Weighted cluster bounds for the Kondo lattice model on the honeycomb lattice at n = 1

Spin-½ electrons move on an infinite two-dimensional lattice with sites A and B in each cell. Each site i also has a localized spin ½, labelled i′. Each cell's bonds, with the far end's cell offset in brackets, are A–B, B–A(1,0), B–A(0,1). Each site has three bonds.

  H = −Σ_bonds t T_ij + Σ_sites J_K S_i·S_i′,

with T_ij = Σ_σ (c†_iσ c_jσ + h.c.) and S_i the spin at i. Here t = 1 and J_K = 3. There is n = 1 electron per site, and e is the ground-state energy per site. How well do clusters of 2 to 6 sites, and stars, bound e from below?

Bounds are rounded outwards (lower ones down, upper ones up), and levels are rounded down unless marked “about”. Unless stated otherwise, gaps and percentages come from the printed numbers.

Single bonds. Sharing each site's terms equally among its bonds writes H as a sum of two-site operators h.
  3 per cell: h = −T_12 + (S_1·S_1′ + S_2·S_2′). With N = 0 to 4 electrons the lowest levels are 0, −0.25 − 0.5√7 ≥ −1.5729, −2.3074, −0.25 − 0.5√7 ≥ −1.5729 and 0.
The minima add, so e ≥ 3 × (−2.3074)/2 = −3.4611.

Stars. Give each site its own terms and half of each of its bonds. Its neighbours then enter through a single orbital 2, with hopping ½√(Σt²).
  Σt² = 3 × 1², so h = −√0.75 T_12 + 3 S_1·S_1′, with lowest levels 0, −1.125 − 0.125√129 ≥ −2.5448, −2.6315, −1.125 − 0.125√129 ≥ −2.5448 and 0 for N = 0 to 4.
So e ≥ 2 × (−2.6315)/2 = −2.6315.

Upper bounds come from trial states. Uncorrelated sites, filled at random so as to minimize just the on-site terms, have energy −2.25. A Fermi sea among frozen local spins (hardly any net spin) gives e ≤ −1.7772. Separate strips holding 13/15 of the bonds, in matrix-product states of bond dimension 120, give e ≤ −2.5449. A gap is the distance from a lower bound to −2.5449, relative to the energy −2.25 + 2.5449 = 0.2949 gained over the uncorrelated sites.

Anderson's clusters. Averaging a ground state over the lattice's symmetries keeps its energy and gives equivalent terms equal means. All sites are equivalent. So if a cluster operator h has the same total coefficient, for each type of term, as one cell of H, then 2e = ⟨h⟩, which is at least the lowest level λ of h over all sectors of particle number and Sᶻ. Particle–hole symmetry makes a chemical potential unnecessary. A cluster's means refer to the lowest state of h, or to a mixture if there are several. The table gives the lower bound on e when each total is shared equally, and when the shares are optimized. Sites are named by position, so B10 is site B of cell (1,0).
row | sites | shape | bonds | largest sector | equal weights | optimized | gap | seconds
(a) | A00 B00 A01 | path | 2 | 56 | −3.0689 | −2.8380 | 99% | <0.1
(b) | A00 B00 A01 A10 | star | 3 | 346 | −2.9428 | −2.6276 | 28% | 0.2
(c) | A01 B01 A10 B10 A11 | path | 4 | 2252 | −2.9222 | −2.7922 | 84% | 1
(d) | A00 B00 A01 B01 A10 | tree | 4 | 2252 | −2.9080 | −2.6248 | 27% | 2
(e) | B00 A01 B01 A10 B10 A11 | 6-ring | 6 | 15184 | −2.7805 | −2.7805 | 80% | 22
(f) | A01 B01 A02 B10 A11 B11 | tree | 5 | 15184 | −2.8739 | −2.6130 | 23% | 45
Optimized, (b) with 4 sites beats every equal-weight row. At equal size, optimized (f) beats (e) despite having fewer bonds.

Number the sites as listed, from 1. Row (a) has bonds 12 23. Its optimized weights round to
  h = −3(T_12 + T_23)/2 + 0.17(S_1·S_1′ + S_3·S_3′)/2 + 5.83 S_2·S_2′.
With 0, 1, 2, … electrons the lowest levels are about 0.00, −5.23, −5.627, −5.676, −5.627, −5.23, 0.00. The proved minimum gives e ≥ −5.6760/2 = −2.8380.

Row (b) has bonds 12 23 24. Its optimized weights round to
  h = −3(T_12 + T_23 + T_24)/3 + 0.15(S_1·S_1′ + S_3·S_3′ + S_4·S_4′)/3 + 5.85 S_2·S_2′.
The levels are about 0.00, −4.99, −5.19, −5.223, −5.255, −5.223, −5.19, −4.99, 0.00. The proved minimum gives e ≥ −5.2551/2 ≥ −2.6276.

Row (d) has bonds 12 23 25 34. In its certificate, h is the sum over rows of the coefficient times the average of the operators.
operators | equal share | mean at equal shares (uncertified) | optimized coefficient, rounded
T_ij, total −3:
  T_12, T_25 | 1/2 | 0.85 | −1.95
  T_23 | 1/4 | 0.75 | −1.02
  T_34 | 1/4 | 0.96 | −0.03
S_i·S_i′, total 6:
  S_1·S_1′, S_5·S_5′ | 2/5 | −0.61 | 0.09
  S_2·S_2′ | 1/5 | −0.40 | 5.74
  S_3·S_3′ | 1/5 | −0.49 | 0.17
  S_4·S_4′ | 1/5 | −0.59 | 0
The levels are about 0.00, −4.90, −5.15, −5.219, −5.248, −5.249, −5.248, −5.219, −5.15, −4.90, 0.00. The proved minimum gives e ≥ −5.2495/2 ≥ −2.6248. Equal weights let ⟨T_34⟩ exceed ⟨T_23⟩ by 0.21, and the optimum brings both to about 0.55. Site 4 ends up nearly unused.

Reweighting (d) gains 0.2832, or 78% of its gap at equal weights. By the unrounded bounds of separate runs, reweighting only S_i·S_i′ gives 61% of that gain and only T_ij gives 1%.

The gap 0.0799 of (d) splits among the terms of H by the difference of their uncertified means:
term | coefficient per site | mean in the bound | in the best trial state | part of the gap
T_ij | −1.5 | 0.551 | 0.394 | 0.236
S_i·S_i′ | 3 | −0.599 | −0.651 | −0.156

Result: −2.6130 ≤ e ≤ −2.5449, a gap of 23%. The lower bound comes from row (f), by a separate certificate that is not shown.